Error bounds on the quadrupole moment Θ_zz of quartet LiC

LiC has a bond of 1.88 Å, with z pointing from Li to C. Ĥ is the Coulomb Hamiltonian of 5 electrons (4 more are frozen) in 8 orbitals: 3σ² 4σ¹ 1π² of Hartree–Fock (ROHF) in cc-pVTZ, and the 4 virtual combinations closest to the ANO-RCC-MB space. Its rounded integrals define a finite-basis problem, not the continuum one. Energies are in mEh, with totals counted from E(ROHF) = −45.194 Eh. The spin-averaged Fock levels are 3σ −608 (81% on C), 4σ −56 (98% on C), 1π −39 (90% on C), 5σ 15 (99% on Li), 2π 126 (90% on Li) and 6σ 244 (80% on Li). Percentages are uncertified weights of orbitals on atoms and, below, of vectors in excitations i → a of the ROHF determinant (only the largest are listed).

ψ is the lowest of 144 ⁴A₂ states (in C₂v), and A is the quadrupole moment Θ_zz, ½Σq(3z² − r²) over all charges q, about the centre of nuclear charge (in ea₀²). Operators are projected on these states. Atomic orbitals are the valence ANO-RCC-MB functions, projected on the active orbitals and Löwdin-orthogonalized. Enclose ⟨A⟩ in ψ from the means E, a and standard deviations σ, Δ of Ĥ, A in trial states φ: configuration interaction truncated by excitation rank. A sharp floor under the second level may be used. Bounds are rounded outwards. Widths are taken from the printed bounds; other table entries, intermediate steps and diagnostics use unrounded values.

As an exception, ratios quoted in the text come from the printed numbers. Bounds on sin θ are rounded up, and the worst-case cos θ down.

The one-electron matrix of A has the rounded eigenvalues −24.52, −4.63, −1.56 (×2), −0.01, 0.3 (×2), 2.28, and the nuclei and frozen electrons add 11.17. Filling the unrounded ones from either end with 4 up spins and 1 down spin gives A₋ = −45.7 ≤ A ≤ A₊ = 16.4. Shell by shell, ROHF gives 11.173 (nuclei and frozen electrons) − 2×0.639 (3σ) − 3.546 (4σ) − 2×0.210 (1π) ≈ 5.93. The determinant's Δ² = 1.92² (3σ → 4σ) + 1.49² (4σ → 6σ) + 2×0.827² (1π → 2π) + 2×0.380² (3σ → 6σ) + 0.309² (4σ → 5σ) + … ≈ 2.77², and its σ² = 101² is 31% 3σ 1π → 2π 6σ, 18% 3σ² → 6σ² and 13% 3σ² → 1π 2π. The second ⁴A₂ level (84% 4σ → 5σ), rounded down, is β = 122. A verified Cholesky factorization of Ĥ − β plus a rank-one term proves that only ψ lies below it (this step needs the whole matrix, and is not timed below).

Write ψ = φ cos θ + χ sin θ, with χ ⊥ φ. Any admixture of levels above β adds to the spread of φ's energy, so (Temple, Eckart) tan θ ≤ σ/(β − E), which for CIS is 99.34/(122 + 1.1): at worst, sin θ = 0.629 and cos θ = 0.7774. If B ⪰ 0 has mean b in φ, Cauchy–Schwarz gives ⟨B⟩ ≥ ⟨ψ|B|φ⟩²/b ≥ (b cos θ − Δ sin θ)²/b for a positive bracket (Weinhold). Here a = 5.90 and Δ = 2.860. For B = A + 45.7 the bracket is 51.60×0.7774 − 2.860×0.629 = 38.31, so ⟨A⟩ ≥ −45.7 + 38.31²/51.60 ≈ −18. For B = 16.4 − A the bracket is 10.50×0.7774 − 2.860×0.629 = 6.36, so ⟨A⟩ ≤ 16.4 − 6.36²/10.50 ≈ 12.6.

The same steps for each trial state, with the milliseconds taken to find it, give:
φ | dimension | ms | E | σ | a | Δ | sin θ ≤ | lower | upper
ROHF | 1 | <0.1 | 0.0 | 101 | 5.93 | 2.77 | 0.638 | −17.8 | 12.7
CIS | 14 | 0.3 | −1.1 | 99.3 | 5.90 | 2.86 | 0.629 | −17.2 | 12.6
CISD | 59 | 0.6 | −12.9 | 30.0 | 6.02 | 3.05 | 0.217 | 2.3 | 7.8
CISDT | 116 | 1 | −13.5 | 1.82 | 6.00 | 3.05 | 0.0135 | 5.90 | 6.08
CISDTQ | 142 | 2 | −13.5 | 0.747 | 5.996 | 3.05 | 0.00552 | 5.960 | 6.030

The ROHF value, 5.9293, is first excluded by CISDTQ, and that proves that correlation in this space raises ⟨A⟩ by 0.030 to 0.101 ea₀². ⟨A⟩ is positive, as CISD is the first to prove. The width at CISDTQ is 105% of 0.0667, the distance from ROHF's 5.9293 to the uncertified true 5.9960.

Diagonalization (uncertified) gives E₀ = −13.55 and ⟨A⟩ = 5.9960, and locates the slack. For some of the trial states, the table compares the bound on sin θ that an exact E₀ would allow with the true value, and then shows what the error χ is made of and how much it changes ⟨A⟩:
φ | E − E₀ | Eckart's √((E − E₀)/(β − E₀)) | true sin θ | χ | unsigned cosine of χ and (A − a)φ | linear term, sin 2θ ⟨χ, Aφ⟩ | ⟨A⟩ − a
CIS | 12 | 0.31 | 0.15 | 77% doubles | 0.18 | 0.15 | 0.099
CISD | 0.61 | 0.068 | 0.023 | 85% triples | 0.16 | −0.023 | −0.024
CISDT | 0.0014 | 0.0033 | 0.00081 | 87% quadruples | 0.027 | 0.00013 | 0.00013
CISDTQ | 0.00017 | 0.0012 | 0.00023 | 95% 5-fold excitations | 0.0067 | −9.4×10⁻⁶ | −1.0×10⁻⁵

At CISD, the bound on sin θ is 9.4 times the truth: it allows for an error only 136 above E₀, while the root-mean-square excitation is 1280. For CISD, (A − a)φ is 94% singles and χ mainly triples, and taking the two as parallel overstates the linear term 6.2-fold.

With CISDTQ's sin θ ≤ 0.00552, other observables are bounded too:
observable | range | ROHF | a | Δ | lower | upper
electron repulsion, Σ1/r_ij over pairs of the 5 active electrons (in Eh) | [1.72, 5.04] | 4.536 | 4.421 | 0.670 | 4.413 | 4.429
Li–C spin correlation, the scalar product of the valence spins on the two atoms | [−1.5, 0.5] | −0.123 | −0.171 | 0.719 | −0.180 | −0.163

Varying Li–C, with new orbitals, CISDTQ gives:
Li–C | β − E | σ | sin θ ≤ | range | a | Δ | lower | upper
1.60 Å | 147 | 0.723 | 0.00492 | [−40, 15.9] | 4.611 | 2.63 | 4.584 | 4.638
1.88 Å | 136 | 0.747 | 0.00552 | [−45.7, 16.4] | 5.996 | 3.05 | 5.960 | 6.030
2.20 Å | 113 | 0.663 | 0.00586 | [−53.3, 17.3] | 7.673 | 3.82 | 7.626 | 7.719
2.50 Å | 91 | 0.542 | 0.00595 | [−61.4, 18.5] | 9.30 | 4.96 | 9.24 | 9.37
3.00 Å | 59 | 0.428 | 0.00722 | [−76.9, 21.4] | 11.42 | 8.98 | 11.29 | 11.56

So ⟨A⟩ rises at each step from 1.60 Å to 3.00 Å.